The lowest energy per electron in the pair-hopping model on the staggered dimer ladder

Spin-½ electrons move on an infinite one-dimensional lattice with sites A, B, C and D in each cell. Each cell's bonds, with the far end's cell offset in brackets, are of three types:
  α (strong legs): A–B, D–C(1), with t = 1, W = 2
  β (weak legs): C–D, B–A(1), with t = 0.3, W = 0.18
  γ (rungs): A–C, B–D, with t = 0.5, W = 0.5
Each site has three bonds.

  H = Σ_bonds [−t T_ij − W P_ij] + Σ_sites U d_i,

with T_ij = Σ_σ (c†_iσ c_jσ + h.c.), n_i = n_i↑ + n_i↓, d_i = n_i↑ n_i↓ and P_ij = c†_i↑ c†_i↓ c_j↓ c_j↑ + h.c. Here U = 2. What is the least x = x_c for which H + xN ≥ 0 at every electron number N? Then −x_c is the infimum of the energy per electron.

Bounds are rounded outwards (lower ones down, upper ones up), and Lanczos's values of Δ up; a tiny safety margin can shift even round values. Percentages come from the printed bounds.

A lower bound on x_c. A pair of energy Δ shows that x_c ≥ −Δ/2. At wave number k the one-electron levels solve ε⁴ − (2.68 + 1.2 cos k)ε² + 1.1306 + 0.763 cos k + 0.18 cos 2k = 0. Apply c†_A↑ c†_A↓ + c†_B↑ c†_B↓ + c†_C↑ c†_C↓ + c†_D↑ c†_D↓, summed over the cells R with phase exp(ikR) at k = 0, to the empty lattice. Lanczos's recursion from this state has the diagonal elements −0.68, 0, 0, 0, 0 and squared couplings 5.36, 205/67, ≈5.2681, ≈1.2367. Numbers marked ≈ are rounded from exact fractions, which the later steps use. Two vectors give Δ = −0.34 − √(0.1156 + 5.36) ≤ −2.6800, and further ones −3.1460, −3.4766 and −3.5247.
A larger basis has every configuration, up to translation, that H reaches in a few steps from a pair within one site. With 160 of them, the lowest Δ is about −3.629 at k = 0, −3.608 at π/6, −3.546 at π/3, −3.447 at π/2, −3.316 at 2π/3, −3.158 at 5π/6 and −2.979 at π. At k = 0 the proved bounds are:
steps | configurations | x_c is at least
1 | 16 | 1.3399
2 | 32 | 1.6221
3 | 48 | 1.7454
4 | 64 | 1.7772
6 | 96 | 1.8041
9 | 144 | 1.8138
12 | 192 | 1.8158
One electron at k = 0 has energy at most −1.8000, so x_c ≥ 1.8, which is no better.

An upper bound. Spread the terms of one cell of H + xN over equivalent places in a cluster operator h, or in several (I, II, …). The whole is then a positive sum of symmetric copies of these, so if the empty state is lowest in each, it is an exact ground state. The table has the least x for which this was proved, with each type of term's total shared equally and with the shares optimized. In equal sharing, each of several clusters counts once for every symmetric copy that it has per cell. All sites are equivalent. Sites are named by position, so B1 is site B of cell 1.
row | sites | bonds | equal weights | optimized | excess over 1.8158 | seconds
(a) | A0 B0; A0 C0; B0 A1 | 1α; 1γ; 1β | 4.163 | 1.979 | 9.0% | <0.1
(b) | A0 B0 C0; A0 B0 A1 | 1α 1γ; 1α 1β | 2.382 | 1.924 | 6.0% | <0.1
(c) | A0 B0 C0 D0 | 1α 1β 2γ | 2.677 | 1.898 | 4.5% | <0.1
(d) | A0 B0 D0 A1 | 1α 1β 1γ | 2.818 | 1.896 | 4.4% | <0.1
(e) | A0 B0 C0 D0 C1 | 2α 1β 2γ | 1.988 | 1.879 | 3.5% | 0.1
(f) | A0 B0 D0 A1 B1 C1 | 3α 1β 2γ | 2.041 | 1.868 | 2.9% | 0.2
(g) | A0 B0 C0 D0 A1 C1 | 2α 2β 3γ | 2.192 | 1.868 | 2.9% | 0.2
(h) | A0 B0 C0 D0 A1 B1 C1 | 3α 2β 3γ | 1.996 | 1.859 | 2.4% | 1

Row (a), with sites numbered from 1 as listed, has bonds α 12 in I, γ 12 in II and β 12 in III. At x = 1.98, take
  h on I = −2 T_12 − 4 P_12 + 6.488(d_1 + d_2)/2 + 4.398(n_1 + n_2)/2.
  h on II = −T_12 − P_12 + 1.245(d_1 + d_2)/2 + 2.2(n_1 + n_2)/2.
  h on III = −0.6 T_12 − 0.36 P_12 + 0.267(d_1 + d_2)/2 + 1.322(n_1 + n_2)/2.
With 1, 2, … electrons the lowest levels are all positive: about 0.20, 0.002, 7.84, 15.28 on I; 0.10, 0.002, 2.92, 5.65 on II; 0.06, 0.003, 1.52, 2.91 on III. So x_c ≤ 1.98. The table's 1.979 has a separate certificate, not shown, with less rounded coefficients.

Row (b) has bonds α 12, γ 13 in I and α 12, β 23 in II. At x = 1.93, take
  h on I = −1.109 T_12 − T_13 − 2.065 P_12 − P_13 + 1.979 d_1 + 1.768 d_2 + 0.789 d_3 + 2.403 n_1 + 1.129 n_2 + 0.989 n_3.
  h on II = −0.891 T_12 − 0.6 T_23 − 1.935 P_12 − 0.36 P_23 + 1.641 d_1 + 1.528 d_2 + 0.295 d_3 + 0.935 n_1 + 1.699 n_2 + 0.565 n_3.
The levels are all positive: about 0.10, 0.009, 1.41, 3.31, 8.37, 13.58 on I; 0.07, 0.009, 0.86, 1.90, 5.93, 9.86 on II. So x_c ≤ 1.93. The table's 1.924 has a separate certificate.

Row (c) has bonds α 12, β 34, γ 13 24. At x = 1.9, take
  h = −2 T_12 − 0.6 T_34 − (T_13 + T_24)/2 − 4 P_12 − 0.36 P_34 − (P_13 + P_24)/2 + 6.992(d_1 + d_2)/2 + 1.008(d_3 + d_4)/2 + 5.371(n_1 + n_2)/2 + 2.229(n_3 + n_4)/2.
The levels are all positive: about 0.09, 0.004, 1.18, 2.18, 4.31, 6.48, 14.98, 23.20. So x_c ≤ 1.9. The table's 1.898 has a separate certificate.

Row (f) has bonds α 12 36 45, β 24, γ 23 46. At x = 1.87, take
  h = −1.269(T_12 + T_45)/2 − 0.731 T_36 − 0.6 T_24 − (T_23 + T_46)/2 − 2.683(P_12 + P_45)/2 − 1.317 P_36 − 0.36 P_24 − (P_23 + P_46)/2 + 2.434(d_1 + d_5)/2 + 2.82(d_2 + d_4)/2 + 2.746(d_3 + d_6)/2 + 1.236(n_1 + n_5)/2 + 3.692(n_2 + n_4)/2 + 2.552(n_3 + n_6)/2.
The levels are all positive: about 0.04, 0.004, 0.45, 1.05, 1.86, 2.69, 5.49, 8.25, 11.38, 14.41, 18.67, 22.96. So x_c ≤ 1.87. The table's 1.868 has a separate certificate.

Row (h) is best, and equal weights reach only 1.988. Result: 1.8158 ≤ x_c ≤ 1.859. So no larger complex can lie more than 0.0432 per electron below the best of the trial states. The upper bound comes from row (h), by a separate certificate that is not shown.